A ground-state bootstrap for a spin-½ chain with XIX and XZ terms

Each site n ∈ ℤ has a spin ½, with Pauli matrices Xₙ, Yₙ, Zₙ, and

H = Σₙ [−XₙXₙ₊₂ + 0.5 XₙZₙ₊₁].

Without a trial state, bound ⟨ZₙXₙ₊₁⟩ and the energy per site, e, in every translation-invariant ground state.

Bounds are rounded outwards (lower ones down, upper ones up). Widths and percentages come from the printed bounds.

A ground state is stationary and no local operator A can lower its energy, so ⟨[H, A]⟩ = 0 and ⟨A†[H, A]⟩ ≥ 0. Here

[H, Xₙ] = 2i(0.5Xₙ₋₁Yₙ),
[H, Yₙ] = 2i(−0.5Xₙ₋₁Xₙ + 0.5ZₙZₙ₊₁ − Xₙ₋₂Zₙ − ZₙXₙ₊₂),
[H, Zₙ] = 2i(−0.5YₙZₙ₊₁ + Xₙ₋₂Yₙ + YₙXₙ₊₂).

A semidefinite program over locally translation-invariant density matrices on four spins gives only ⟨ZₙXₙ₊₁⟩ ≥ −0.708. Each line adds one equation, or the real part of one inequality, rescaled and with its strings translated to the origin. It was picked for its gain and brevity, from up to 12 violated ones tried at that step. Its value at the previous optimum and the program's new bound follow. Any last steps that gained almost nothing are left out.
- A = Z₁ − 2X₂ + 2iX₁Y₂: ⟨17X₁Z₂ − 4Y₁Y₂ − 4Z₁X₂ − 20X₁X₃⟩ ≤ −8 (was 2.83), and still ⟨ZₙXₙ₊₁⟩ ≥ −0.708.
- A = X₁Z₂ + Y₁Y₂ + Z₁X₂: ⟨2Z₁X₂ + 7X₁X₃ − Z₁Z₃ + 2X₁Z₄ + 2Z₁X₄⟩ ≥ 0 (was −0.84), and now ⟨ZₙXₙ₊₁⟩ ≥ −0.699.
- A = 2Z₁ − iX₁Y₂ + 2iY₁Z₂: ⟨11X₁Z₂ + 4Y₁Y₂ − 12Z₁X₂ − 48X₁X₃ + 4Z₁Z₃ − 16X₁Z₄ − 8Z₁X₄⟩ ≤ −8 (was −6.51), and now ⟨ZₙXₙ₊₁⟩ ≥ −0.695.

Starting afresh from ⟨ZₙXₙ₊₁⟩ ≤ 0.708:
- A = 2X₂ − iX₁Y₂: ⟨7X₁Z₂ − 4X₁X₃⟩ ≤ −4 (was 0.00), and now ⟨ZₙXₙ₊₁⟩ ≤ 0.457.
- A = X₁Z₂ + Y₁Y₂ − 2Z₁X₂: ⟨4Z₁X₂ − 13X₁X₃ + Z₁Z₃ + 4X₁Z₄ − 2Z₁X₄⟩ ≤ 0 (was 6.87), and now ⟨ZₙXₙ₊₁⟩ ≤ 0.394.
- A = Z₁ − 2X₂ + iX₁Y₂: ⟨4X₁Z₂ − 2Y₁Y₂ − Z₁X₂ − 4X₁X₃⟩ ≤ −2 (was −1.84), and now ⟨ZₙXₙ₊₁⟩ ≤ 0.383.

Starting afresh from e ≤ 1.113:
- A = Z₁ + iX₁Y₂ + 2iY₁Z₂: ⟨12X₁Z₂ − 2Y₁Y₂ − 5Z₁X₂ − 22X₁X₃ − 2Z₁Z₃ − 4X₁Z₄ + 4Z₁X₄⟩ ≤ −2 (was 32.19), and now e ≤ 0.282.
- A = X₁Z₂ + 2Y₁Y₂ − 2Z₁X₂: ⟨X₁Z₂ + 8Z₁X₂ − 24X₁X₃ + 2Z₁Z₃ + 8X₁Z₄ − 4Z₁X₄⟩ ≤ 0 (was 23.18), and now e ≤ 0.079.
- A = 2X₂ − iX₁Y₂: ⟨7X₁Z₂ − 4X₁X₃⟩ ≤ −4 (was 3.17), and now e ≤ −0.186.

The state may be averaged over complex conjugation and over the Pauli strings that commute with H, which settles many equations. With the remaining ones that fit the window (for single strings A within it), and the inequalities of all A on k adjacent spins, the bounds are as follows. Widths are those of e, relative to the estimate |e| ≈ 1.06153 from the trial state below.

spins | k | equations | ⟨ZₙXₙ₊₁⟩ | e | width / |e| | time
3 | 1 | 0 | −0.708 to 0.708 | −1.113 to 0.001 | 105% | 0.06 s
4 | 2 | 0 | −0.676 to 0.326 | −1.113 to −0.288 | 78% | 0.1 s
5 | 3 | 8 | −0.527 to 0.167 | −1.074 to −0.465 | 57% | 0.3 s
6 | 4 | 24 | −0.496 to −0.135 | −1.074 to −0.571 | 47% | 5 s

A matrix-product state of bond dimension 16 has ⟨ZₙXₙ₊₁⟩ = −0.2422 and proves e ≤ −1.06153. On six spins:

conditions | ⟨ZₙXₙ₊₁⟩
equations only | −0.536 to 0.538
equations, k = 1 | −0.536 to 0.538
equations, k = 2 | −0.515 to 0.238
equations, k = 3 | −0.504 to 0.150
equations, k = 4 | −0.496 to −0.135
e ≤ −1.06153 only | −0.421 to −0.180
equations, k = 4, e ≤ −1.06153 | −0.316 to −0.239

The interval from commutators, of width 0.361, is 1.5 times wider than the one from the trial energy, of width 0.241. On six spins positivity alone gives e ≥ −1.074, and commutators add nothing to these digits. Without a trial state, the best bounds are −0.496 ≤ ⟨ZₙXₙ₊₁⟩ ≤ −0.135 and −1.074 ≤ e ≤ −0.571. They come from the first table's row for six spins. The programs' certificates are not printed.